Concavity in a coupling for the quantum Blume–Capel model on a triangle

The bonds ⟨ij⟩ are 1–2, 1–3, 2–3. For spins 1, H = Σ J SᵢᶻSⱼᶻ + Σ D (Sᵢᶻ)² − Σ h Sᵢˣ. Bound the lowest eigenvalue E(D) over the whole range given, and at its midpoint the ground-state mean O of dH/dD, which is Σ (Sᵢᶻ)².
  (a) J = 1; h = 2; −2 ≤ D ≤ 0
  (b) J = 2; h = 4; −1 ≤ D ≤ 3
  (c) J = −3; h = 4; −4 ≤ D ≤ 2

Bounds are rounded outwards (lower ones down, upper ones up). Percentages come from the rounded numbers as printed.

(a) To avoid roots, write each coefficient as ψ times √2 for every site with Sᶻ = 0. No off-diagonal element is positive, so by Perron–Frobenius some ground state is nonnegative and has every symmetry. Up to the site permutations (1 2 3) and (1 2), and flipping all spins, the amplitudes (with their weights) are ψ₁ on ↑↑↑ (2), ψ₂ on ↑↑0 (12), ψ₃ on ↑↑↓ (6), ψ₄ on ↑00 (24), ψ₅ on ↑0↓ (12), ψ₆ on 000 (8). The weight w counts the configurations that share an amplitude, times 2 for each site with Sᶻ = 0. H is symmetric for the squared norm Σ wψ², and ⟨H⟩ = Σ wψ(Hψ)/Σ wψ². On the amplitudes, H acts as
  (Hψ)₁ = (3 + 3D)ψ₁ − 6ψ₂
  (Hψ)₂ = −ψ₁ + (1 + 2D)ψ₂ − ψ₃ − 4ψ₄
  (Hψ)₃ = −2ψ₂ + (−1 + 3D)ψ₃ − 4ψ₅
  (Hψ)₄ = −2ψ₂ + Dψ₄ − 2ψ₅ − 2ψ₆
  (Hψ)₅ = −2ψ₃ − 4ψ₄ + (−1 + 2D)ψ₅
  (Hψ)₆ = −6ψ₄

For any positive ψ, the lowest level is a weighted average of the entry-by-entry ratios Hψ/ψ, as the overlap of ψ with that nonnegative ground state shows. So the least ratio is a lower bound (Barta). Barta's bound at the two ends:
  at D = −2, ψ = (14, 16, 46, 13, 28, 8) gives Hψ = (−138, −160, −466, −130, −284, −78) and E ≥ −71/7 ≥ −10.15
  at D = 0, ψ = (19, 29, 46, 35, 45, 34) gives Hψ = (−117, −176, −284, −216, −277, −210) and E ≥ −105/17 ≥ −6.18
A minimum of linear functions is concave, so in between E lies above the chord through these bounds: E ≥ −6.18 + 1.985D.

The trial state (3, 4, 9, 4, 7, 3) gives
  E ≤ [−90 − 1152 − 2430 − 2688 − 3444 − 576 + (54 + 384 + 1458 + 384 + 1176)D]/(18 + 192 + 486 + 384 + 588 + 72) = (−10380 + 3456D)/1740,
so −8.165 ≤ E(−1) ≤ −7.95. The midpoint's ground state is a trial state at both ends, so E(midpoint ± s) ≤ E(midpoint) ± sO. Thus (−6.18 + 7.95) ≤ O ≤ (−7.95 + 10.15), or 1.770 ≤ O ≤ 2.200. Numerically (uncertified) E(−1) ≈ −7.952 and O ≈ 1.984, so the range is 22% of |O|.

(b) Now
  (Hψ)₁ = (6 + 3D)ψ₁ − 12ψ₂
  (Hψ)₂ = −2ψ₁ + (2 + 2D)ψ₂ − 2ψ₃ − 8ψ₄
  (Hψ)₃ = −4ψ₂ + (−2 + 3D)ψ₃ − 8ψ₅
  (Hψ)₄ = −4ψ₂ + Dψ₄ − 4ψ₅ − 4ψ₆
  (Hψ)₅ = −4ψ₃ − 8ψ₄ + (−2 + 2D)ψ₅
  (Hψ)₆ = −12ψ₄

Barta's bound at the two ends:
  at D = −1, ψ = (23, 32, 60, 35, 52, 30) gives Hψ = (−315, −446, −844, −491, −728, −420) and E ≥ −211/15 ≥ −14.07
  at D = 3, ψ = (12, 23, 23, 38, 32, 54) gives Hψ = (−96, −190, −187, −322, −268, −456) and E ≥ −161/19 ≥ −8.48
The chord gives E ≥ −12.6725 + 1.3975D.

The trial state (5, 8, 11, 11, 12, 12) gives
  E ≤ [−660 − 9984 − 9900 − 33792 − 22464 − 12672 + (150 + 1536 + 2178 + 2904 + 3456)D]/(50 + 768 + 726 + 2904 + 1728 + 1152) = (−89472 + 10224D)/7328,
so −11.275 ≤ E(1) ≤ −10.81. The ends then give (−8.48 + 10.81)/2 ≤ O ≤ (−10.81 + 14.07)/2, or 1.165 ≤ O ≤ 1.630. Numerically E(1) ≈ −10.816 and O ≈ 1.394, so the range is 33% of |O|.

(c) Now
  (Hψ)₁ = (−9 + 3D)ψ₁ − 12ψ₂
  (Hψ)₂ = −2ψ₁ + (−3 + 2D)ψ₂ − 2ψ₃ − 8ψ₄
  (Hψ)₃ = −4ψ₂ + (3 + 3D)ψ₃ − 8ψ₅
  (Hψ)₄ = −4ψ₂ + Dψ₄ − 4ψ₅ − 4ψ₆
  (Hψ)₅ = −4ψ₃ − 8ψ₄ + (3 + 2D)ψ₅
  (Hψ)₆ = −12ψ₄

Barta's bound at the two ends:
  at D = −4, ψ = (54, 12, 5, 4, 3, 3) gives Hψ = (−1278, −282, −117, −88, −67, −48) and E ≥ −71/3 ≥ −23.67
  at D = 2, ψ = (31, 18, 8, 15, 9, 18) gives Hψ = (−309, −180, −72, −150, −89, −180) and E ≥ −10
The chord gives E ≥ −14.558 + 2.278D, with its left end kept and its slope rounded down.

The trial state (15, 5, 2, 2, 1, 2) gives
  E ≤ [−5850 − 3900 − 264 − 1536 − 252 − 384 + (1350 + 600 + 72 + 96 + 24)D]/(450 + 300 + 24 + 96 + 12 + 32) = (−12186 + 2142D)/914,
so −16.836 ≤ E(−1) ≤ −15.67. The ends then give (−10 + 15.67)/3 ≤ O ≤ (−15.67 + 23.67)/3, or 1.890 ≤ O ≤ 2.667. Numerically E(−1) ≈ −15.770 and O ≈ 2.364, so the range is 33% of |O|.